Extinction rate of a population with splitting, erosion and triplet annihilation

Each site of an infinite chain is empty (0) or holds a particle (1). Strings of adjacent sites change as follows:
1 → 0 at rate 1
010 → 101 at rate 0.5
10 → 00 and 01 → 00 at rate 1.5 each
111 → 000 at rate 0.25
Bound the gap α above the empty state: the supremum of the rates at which the mean particle number decays exponentially from every finite start.

Bounds are rounded outwards (lower ones down, upper ones up). Percentages come from the printed bounds.

Let [w] count the occurrences of a pattern w, with * for any site, and let a prime denote the expected rate of change. Empty sites can be eliminated, as in [10] = [1] − [11]. Then
[1]′ = −3.5[1] + 2[11] − 0.25[111]
[11]′ = −5[11] + [1*1] + 1.5[111] − 0.5[1*11] − 0.5[11*1] + 0.5[1111]
[1*1]′ = 0.5[1] − [11] − 9[1*1] + 4.25[111] + [1**1] + 1.5[1*11] + 1.5[11*1] − 1.5[1111] − 0.5[1**11] + 0.25[1*111] − 0.5[11**1] + 0.25[111*1]
[111]′ = −6.25[111] + 0.5[1*11] + 0.5[11*1] + 1.5[1111] − [11*11] + 0.5[11111]

Lower bounds. These equations need not close. It is enough to find a combination F, at least a multiple of the particle number, with F′ ≤ −γF in every finite configuration; then α ≥ γ.
- F = [1] has F′ = −3.5[1] + 2[11] − 0.25[111]. On the configurations 1, 11, 101, 111, 1001, 1011, 1101, 1111, −F′/F is 3.50, 2.50, 3.50, 2.25, 3.50, 2.83, 2.83, 2.13. In general −F′ − 1.75F = 1.5[01] + 0.25[010] ≥ 0, so α ≥ 1.75.
- F = 11[1] + 12[11] has F′ = −38.5[1] − 38[11] + 12[1*1] + 15.25[111] − 6[1*11] − 6[11*1] + 6[1111]. On the configurations 1, 11, 101, 111, 1001, 1011, 1101, 1111, −F′/F is 3.50, 3.38, 2.95, 2.88, 3.50, 3.28, 3.28, 2.74. In general −F′ − 2.4F = 0.05[1] + 0.05[01] + 27.25[011] + 6[0010] + 6[0100] + 6[0110] ≥ 0, so α ≥ 2.4.
- F = 13[1] + 19[11] + 3[1*1] + 20[111] = 13[1] + 19[11] + 3[101] + 23[111] has F′ = −44[1] − 72[11] − 8[1*1] − 87[111] + 3[1**1] + 5[1*11] + 5[11*1] + 35[1111] − 1.5[1**11] + 0.75[1*111] − 1.5[11**1] − 20[11*11] + 0.75[111*1] + 10[11111]. On the configurations 1, 11, 101, 111, 1001, 1011, 1101, 1111, −F′/F is 3.38, 3.56, 3.31, 3.71, 3.27, 3.34, 3.34, 3.45. In general −F′ − 3.15F = 1.25[11] + 0.05[001] + 1.15[011] + 7.15[0011] + 26.5[0111] + 7.15[1100] + 1.5[00010] + 0.75[00110] + 1.5[01000] + 1.6[01010] + 0.75[01100] + 11.5[01110] + 21.4[11011] ≥ 0, so α ≥ 3.15.

Upper bounds. Ending the process once its particles span more than 3 sites only speeds the decay. The shapes 1, 11, 101, 111 then have the generator G = [[−4.5,0,0.5,0], [5,−5,0,0], [8,0,−9,0], [0,5,1,−6.25]]. The vector f = (2, 7, 3, 14) has −Gf = (7.5, 25, 11, 49.5) ≤ 3.75f, so α ≤ 3.75. Widths 2, 4, 6, 9, 12 with f optimized give 4.50, 3.455, 3.3961, 3.39416, 3.39415 (the last in 4 s).

An F with F′ ≥ −γF likewise gives α ≤ γ. Linear programs over the patterns up to each length, verified in integers, give:
length | α ≥ | α ≤ | seconds
1 | 1.75 | 3.50 | 0.2
2 | 2.40 | 3.50 | 0.2
3 | 3.17 | 3.413 | 0.2
4 | 3.363 | 3.4038 | 0.3
5 | 3.3894 | 3.39464 | 0.4
6 | 3.39335 | 3.39419 | 0.8
8 | 3.39411 | 3.39415 | 32

So 3.39411 ≤ α ≤ 3.39415, a width of 0.0012% of the upper bound. Counts of single sites reach 52% of the upper bound.